Bounds from closed walks for the Hubbard model on the tetragonal lattice at n = 1

Spin-½ electrons move on an infinite three-dimensional lattice. The bond vectors, in the lattice basis, are of two types:
  α (in the layers): (1,0,0), (0,1,0), with t = 1
  β (between layers): (0,0,1), with t = 0.7
Each site has six bonds.

  H = −Σ_bonds t T_ij + Σ_sites U d_i,

with T_ij = Σ_σ (c†_iσ c_jσ + h.c.), n_i = n_i↑ + n_i↓ and d_i = n_i↑ n_i↓. Here U = 3. There is n = 1 electron per site, and e is the ground-state energy per site. What do closed walks prove about e and ⟨d⟩?

Bounds are rounded outwards (lower ones down, upper ones up). Gaps come from the printed bounds.

The Langer–Mattis bound. The lattice is bipartite, so averaging over particle–hole conjugation makes every ⟨n_iσ⟩ = ½. Then b_iσ = (2n_i,−σ − 1)c_iσ has {b, b†} = 1 and ⟨{c, b†}⟩ = 0, so c and b obey Pauli's principle as two orbitals would. Since d = (c†b + b†c)/4 + n_σ/2, H is quadratic in them apart from U/4 per site, and a level ε of the hopping matrix gives the block [[ε, 0.375], [0.375, 0]] for each spin. Filling the negative levels gives
  e ≥ 0.75 − avg √(ε² + 0.5625),
where avg is the mean over that matrix's spectrum. The Fermi sea in a staggered magnetic field ±Δ has ⟨d_i⟩ = ¼ − m_i², m_i being its staggered shift of ⟨n_i↑⟩. With |U|m² ≥ 2Δm − Δ²/|U|,
  e ≤ 0.75 + Δ²/3 − avg √(ε² + Δ²).

The band is ε = −2 cos k₁ − 2 cos k₂ − 1.4 cos k₃. Let w count the walks of j steps to each site, weighted by the product of their t. Then Σw², averaged over the start, is M_2j = avg ε^2j.
  From the origin, by j:
    1: 1 on (−1,0,0), (0,−1,0), (0,1,0), (1,0,0); 0.7 on (0,0,−1), (0,0,1). Σw² = 4.98.
    2: 4.98 on (0,0,0); 2 on (−1,−1,0), (−1,1,0), (1,−1,0), (1,1,0); 1.4 on (−1,0,−1), (−1,0,1), (0,−1,−1), (0,−1,1), (0,1,−1), (0,1,1), (1,0,−1), (1,0,1); 1 on (−2,0,0), (0,−2,0), (0,2,0), (2,0,0); 0.49 on (0,0,−2), (0,0,2). Σw² = 60.9606.
    3: 11.94 on 4 sites; 9.429 on (0,0,−1), (0,0,1); 4.2 on 8 sites; 3 on 8 sites; 2.1 on 8 sites; 1.47 on 8 sites; 1 on 4 sites; 0.343 on (0,0,−3), (0,0,3). Σw² ≈ 1018.0.
    4: 60.9606 on (0,0,0); 35.76 on 4 sites; 29.316 on 8 sites; 21.88 on 4 sites; 12.7204 on (0,0,−2), (0,0,2); 8.4 on 16 sites; 6 on 4 sites; 5.88 on 8 sites; 4 on 8 sites; 2.94 on 8 sites; 2.8 on 8 sites; 1.372 on 8 sites; 1 on 4 sites; 0.2401 on (0,0,−4), (0,0,4). Σw² ≈ 19774.
Carried on to j = 6, this gives M_2 = 4.98, M_4 = 60.9606, M_6 ≈ 1018.0, M_8 ≈ 19774, M_10 ≈ 419130 and M_12 ≈ 9398900. Numbers marked ≈ are rounded from exact fractions, which the later steps use.

In x = ε², the square root has negative even derivatives and positive odd ones. So Gauss's quadrature overestimates its mean, and Radau's, with an extra node at x = 0, underestimates it.
  One Gauss node, at M_2: e ≥ 0.75 − √(4.98 + 0.5625) ≥ −1.6043.
  One Radau node, at M_4/M_2 ≈ 12.241 with weight M_2²/M_4 ≈ 0.40683, and Δ = 1.1: 0.75 + 121/300 − (0.59317) × 1.1 − (0.40683)√(12.241 + 1.21) gives e ≤ −0.9912.
More nodes are zeros of the orthogonal polynomials P_(j+1) = εP_j − a_j P_(j−1), with a_j = 4.98, 60267/8300, ≈7.5156, ≈7.1511, ≈7.3418, ≈7.2508. An equation with ≈ has rounded coefficients, and the nodes solve the exact one. Each sum is of weight × square root, and its bound is certified from unrounded values.
  Gauss, to M_6: x² − 19.757x + 37.428 ≈ 0 at 2.12244 and 17.63423; 0.81578 × 1.63858 + 0.18422 × 4.26576 ≈ 2.12256, so e ≥ −1.3726.
  Radau, to M_8, Δ = 0.9: x² − 26.908x + 124.96 ≈ 0 at 5.96775 and 20.94002; 0.41551 × 0.90000 + 0.48484 × 2.60341 + 0.09965 × 4.66369 ≈ 2.10093, so e ≤ −1.0809.
  Gauss, to M_10: x³ − 34.25x² + 270.01x − 274.79 ≈ 0 at 1.19148, 10.00349 and 23.05461; 0.65898 × 1.32438 + 0.28099 × 3.25054 + 0.06003 × 4.85974 ≈ 2.07784, so e ≥ −1.3279.
  Radau, to M_12, Δ = 0.83: x³ − 41.5x² + 465.12x − 1180.9 ≈ 0 at 3.588559, 13.455213 and 24.456638; 0.318826 × 0.830000 + 0.467770 × 2.068202 + 0.174319 × 3.760866 + 0.039085 × 5.014533 ≈ 2.083652, so e ≤ −1.1040.
Walks of 16 steps give −1.3142 ≤ e ≤ −1.1121, and of 24 steps give −1.3071 ≤ e ≤ −1.1167, and of 32 steps give −1.3058 ≤ e ≤ −1.1176, in <0.1 s. By Radau's rule the lower formula is at most −1.3051.

Anderson's bound instead spreads one cell of H − μN over equivalent terms of an operator h on the sites 011 101 110 111 121 211, numbered from 1, and takes its lowest level over all particle numbers. Sites are named by position, so 100 is the site at (1,0,0). The best weights, at μ = 1.5, round to
  h = −2(T_14 + T_24 + T_45 + T_46)/4 − 0.7 T_34 + 3 d_4 − 1.5 n_4.
With 0, 1, 2, … electrons the lowest levels are about 0.00, −2.18, −3.304, −3.304, −3.304, −3.304, −3.304, −3.304, −3.304, −3.304, −3.304, −2.18, 0.00. The proved minimum gives e ≥ −3.3040 + 1.5 = −1.8040.
Below, U varies, and the best bounds' gap is relative to |upper bound|.
U | Langer–Mattis | cluster | upper bound | gap
0.75 | −1.6683 | −2.2611 | −1.6217 | 2.9%
1.5 | −1.5271 | −2.0950 | −1.4427 | 5.9%
3 | −1.3058 | −1.8040 | −1.1176 | 17%
6 | −1.0036 | −1.3653 | −0.7146 | 40%
12 | −0.6684 | −0.8439 | −0.3963 | 69%
The cluster is better in no row. At large U the two formulas tend to −9.96/|U| and −4.98/|U|.

Thus, at U = 3, −1.3058 ≤ e ≤ −1.1176. The lower bound comes from walks of 32 steps, by a separate certificate that is not shown. Since e is concave in U with slope ⟨d⟩, the chord to U = 12 gives ⟨d⟩ ≥ (−0.6684 + 1.1176)/9 ≥ 0.049, and that to U = 0 gives ⟨d⟩ ≤ (−1.1176 + 1.8391)/3 ≤ 0.241. The bound −1.8391 at U = 0 is from the same Gauss rule. Uncertified, the lower formula's slope is 0.127.